Ground state of 26 particles with the logarithmic repulsion −ln r on a spherical cap

26 identical classical particles lie on the part z ≥ 1/2 of the sphere ρ² + z² = 1 (ρ is the distance from the z axis). Each of the 325 pairs adds v = −ln r, with r the straight-line distance. Enclose the lowest energy E₀ over all configurations.

Bounds, including the cost of any other n, are rounded outwards (lower ones down, upper ones up). Gaps come from the printed bounds.

The tangent in r² at r = 1.25 gives v ≥ 0.27685 − 0.32r² (rounded outwards). All points lie in a ball of squared radius 0.75, so Σ_pairs r² ≤ 507, and E₀ ≥ −72.3. A regular 26-gon at ρ = 0.86 has the distances 0.207, 0.412, 0.61, 0.799, 0.977, 1.141, 1.287, 1.416, 1.523, 1.608, 1.67, 1.707, 1.72. Unrounded, they give v = 1.5735, 0.88765, 0.49443, 0.22399, 0.023196, −0.13153, −0.25265, −0.34751, −0.42067, −0.47513, −0.51284, −0.53501, −0.54232, so E₀ ≤ 6.67.

The best of 600 numerical descents (point group C2), with its particles grouped by place on the meridian, and with distances and energies from the unrounded positions:
particles | ρ | z | azimuths φ (°) | nearest r | Σv within
2 | 0.282 | 0.959 | 173 353 | 0.565 | 0.5716
24 | 0.866 | 0.5 | 0 15 30 45 60 75 90 105 120 135 150 165 180 195 210 225 240 255 270 285 300 315 330 345 | 0.22 to 0.23 | 1.5677
Pairs between rows add 0.4847. The total, verified and rounded up, gives E₀ ≤ 2.624.

Let K(x, x′) = Σ_m K_m(s, s′) cos m(φ − φ′), s being the place on the meridian. If each K_m is a positive semidefinite form in a few functions of s, then Σ_ij K, with i = j included, is a sum of squares. Subtracting it and sharing the one-body terms among the pairs gives E₀ ≥ 325 min [v − 2K(x, x′) + W(x) + W(x′)] with W = −K(x, x)/25. With functions adapted to the trial configuration above, a semidefinite program picks K at sampled positions, and the minimum is then bounded rigorously on small cells that cover all positions. Its dual, the relaxed optimum, is a pair distribution that no configuration need have. The table gives its (uncertified) particle count and mean z in zones cut midway between the rows above. Gaps are relative to 26a|v′(a)| = 26.0, with a = 0.226 the median nearest distance.
functions for m = 0, 1, … | relaxed optimum | lower bound | gap | seconds
4 2 2 1 1 | 0.39 at 0.96, 25.61 at 0.51 | −14.8 | 67% | 3.6
5 3 3 2 1 1 1 1 | 1.45 at 0.93, 24.55 at 0.51 | −3.59 | 24% | 3.6
6 5 4 4 3 3 2 2 1 1 1 1 | 1.39 at 0.98, 24.61 at 0.5 | 1.12 | 5.8% | 4.1
8 7 6 6 5 5 4 4 3 3 3 2 2 1 1 1 1 1 | 2 at 0.96, 24 at 0.5 | 2.483 | 0.54% | 5.9
11 9 9 8 8 7 7 7 6 5 5 5 4 4 3 3 2 2 2 1 1 1 1 1 | 2 at 0.96, 24 at 0.5 | 2.607 | 0.065% | 6.9

A harmonic costs nothing on a thin ring where its own sum vanishes. On the trial's largest row, the unrounded angles give Σ_ij cos m(φ − φ′) = 0, 0.02, 0, 9×10⁻⁵, 0, 4×10⁻⁷, 0, 2×10⁻⁹, 0, 0, 0, 0, 0, 0 for m = 1 to 14. Most of the best kernel's gap of 0.017 is lost in passing from sampled positions to whole cells.

The number n of particles with z > cos(5π/24) ≈ 0.793 is 2 in the trial and 2 in the best kernel's relaxed optimum. Once n is fixed, pairs with two, one or no particles there can have separate minima. For n = 2 a new kernel gives 1 × (−0.123776) + 48 × 0.011828 + 276 × 0.007845 ≥ 2.609. One more kernel is made for n = 0 to 1 together and one for n = 3 to 26 together (42 s in all), and each n takes the best bound from any kernel, the earlier ones included:
n | E, at least
0 | 3.595
1 | 2.899
2 | 2.609
3 | 2.887
4 | 3.390
5 to 26 | 3.950
Every ground state thus has n = 2, and any other n costs at least 0.26 more. In all, 2.609 ≤ E₀ ≤ 2.624, a gap of 0.058% against the tangent's 288%.